Band bottom of a base-centred orthorhombic array of antidots with space group Cmcm

A particle in the infinite continuum has H = −∇²/(4π²) + V. The cell is spanned by perpendicular vectors of lengths 1, 1.25 and 1.5, with the extra translation (1/2, 1/2, 0). With centres in fractional coordinates, V = 1 in balls of radius 0.37 centred at (0, 0.1, 1/4) and (0, 0.9, 3/4); and V = 0 elsewhere. Bound its least energy E₀.

Bounds are rounded outwards (lower ones down, upper ones up), and each term in a sum's upper bound is rounded up. Percentage widths come from the printed numbers.

The balls fill f = 4×(4π/3)×0.37³/1.875 ≈ 0.4526396 of the cell. So ⟨V⟩ ≈ 0.4526396, its variance is σ² ≈ 0.24776, and 0 ≤ E₀ ≤ 0.4527. Wave vectors are listed in the reciprocal basis, so exp(2πi G·r) is periodic for integers G = (h, j, l) with h + j even, and |G|² = h² + 0.64j² + (4/9)l². The ground state is periodic, and every wave but the constant has kinetic energy t = |G|² ≥ 4/9. Temple's bound fails, since 4/9 doesn't exceed ⟨V⟩. Capping all those t at 4/9 lowers H to 4/9 + V minus 4/9 times the projector on the constant. So E is a lower bound if 4/9 + V − E is positive, with harmonic mean at least 4/9. At E = 0.1561 that mean is 1/(0.4526396/(4/9 + 0.8439) + 0.5473604/(4/9 − 0.1561)) ≈ 0.44452.

The Fourier coefficients are V(G) = V f F S, where F = 3(sin x − x cos x)/x³ at x = 2π|G| × radius, and S is the mean of exp(−2πi G·r) over the centres. Let w sum |V(G)|² over a set of equivalent G, so that by Parseval the w total σ². Among the first shells, it vanishes for (0, 0, 1) and (0, 0, 3). Off the constant, H ≥ t, so by the Schur complement any E below 4/9 with Σ w/(t − E) ≤ ⟨V⟩ − E is a lower bound. Try E = 0.327, with F and w calculated from unrounded values:

G | count | t | x | F | S | w | w/(t − 0.327) ≤
(1, 1, 0) | 4 | 1.64 | 2.98 | 0.353 | 0.809 | 0.06665 | 0.05077
(0, 0, 2) | 2 | 16/9 | 3.10 | 0.316 | −1 | 0.04096 | 0.02824
(1, 1, 1) | 8 | 469/225 | 3.36 | 0.243 | −0.588 | 0.03351 | 0.01907
(0, 2, 0) | 2 | 2.56 | 3.72 | 0.150 | 0.309 | 0.000877 | 0.00040
(0, 2, 1) | 4 | 676/225 | 4.03 | 0.081 | −0.951 | 0.00486 | 0.00182
(1, 1, 2) | 8 | 769/225 | 4.30 | 0.031 | −0.809 | 0.001019 | 0.00033
(2, 0, 0) | 2 | 4 | 4.65 | −0.021 | 1 | 0.000182 | 0.00005

The remaining 0.0997, or 40% of σ², has t ≥ 976/225 and adds at most 0.02486. The total, 0.12554, is under ⟨V⟩ − E ≥ 0.12563, so E₀ ≥ 0.327, which beats 0.1561.

Now keep all waves below t = Λ, and write [g] for a function's matrix in them. Schur's bound subtracts ([V²] − [V]²)/(Λ − E) from [V]. Capping the kinetic energy at Λ replaces [V] by [1/(Λ + V − E)]⁻¹ − Λ + E, since a positive g is at least [1/g]⁻¹. Either way, E is a lower bound if t plus that matrix has no eigenvalue below E.

waves | Λ | Ritz (upper) | Schur | capped | width/(⟨V⟩ − E₀) | time
1 | 4/9 | 0.46 | −0.05 | 0.15 | 375% | 3 ms
17 | 2.56 | 0.379 | 0.332 | 0.342 | 45% | 3 ms
43 | 5.64 | 0.378 | 0.358 | 0.360 | 22% | 5 ms
157 | 11.4 | 0.3714 | 0.3663 | 0.3665 | 5.9% | 27 ms
399 | 21.9 | 0.3704 | 0.3685 | 0.3685 | 2.3% | 0.2 s
983 | 40.3 | 0.36998 | 0.36925 | 0.36926 | 0.87% | 1.9 s

So 0.36926 ≤ E₀ ≤ 0.36998. The table's percentages take ⟨V⟩ − E₀ as 0.0826596. From 157 waves on, the width falls about as Λ^−1.5. The Ritz state has kinetic energy 0.074, and 30% of its weight in the balls, which fill 45%.

Second-order perturbation theory has Σw/t ≈ 0.04064 + 0.02304 + 0.01608 + 0.00034 + 0.00162 + 0.00030 + 0.00005, plus at most 0.02299. Its energy, in [0.3475, 0.3706], isn't placed on either side of E₀ by these bounds.

At other strengths:

V scaled by | ⟨V⟩ | capped, one wave | E₀ from 399 waves
−1 | −0.4526 | −0.8054 | [−0.5448, −0.5430]
0.25 | 0.1132 | 0.0821 | [0.10754, 0.10767]
1 | 0.4526 | 0.1561 | [0.3685, 0.3704]
4 | 1.8106 | 0.1891 | [0.879, 0.898]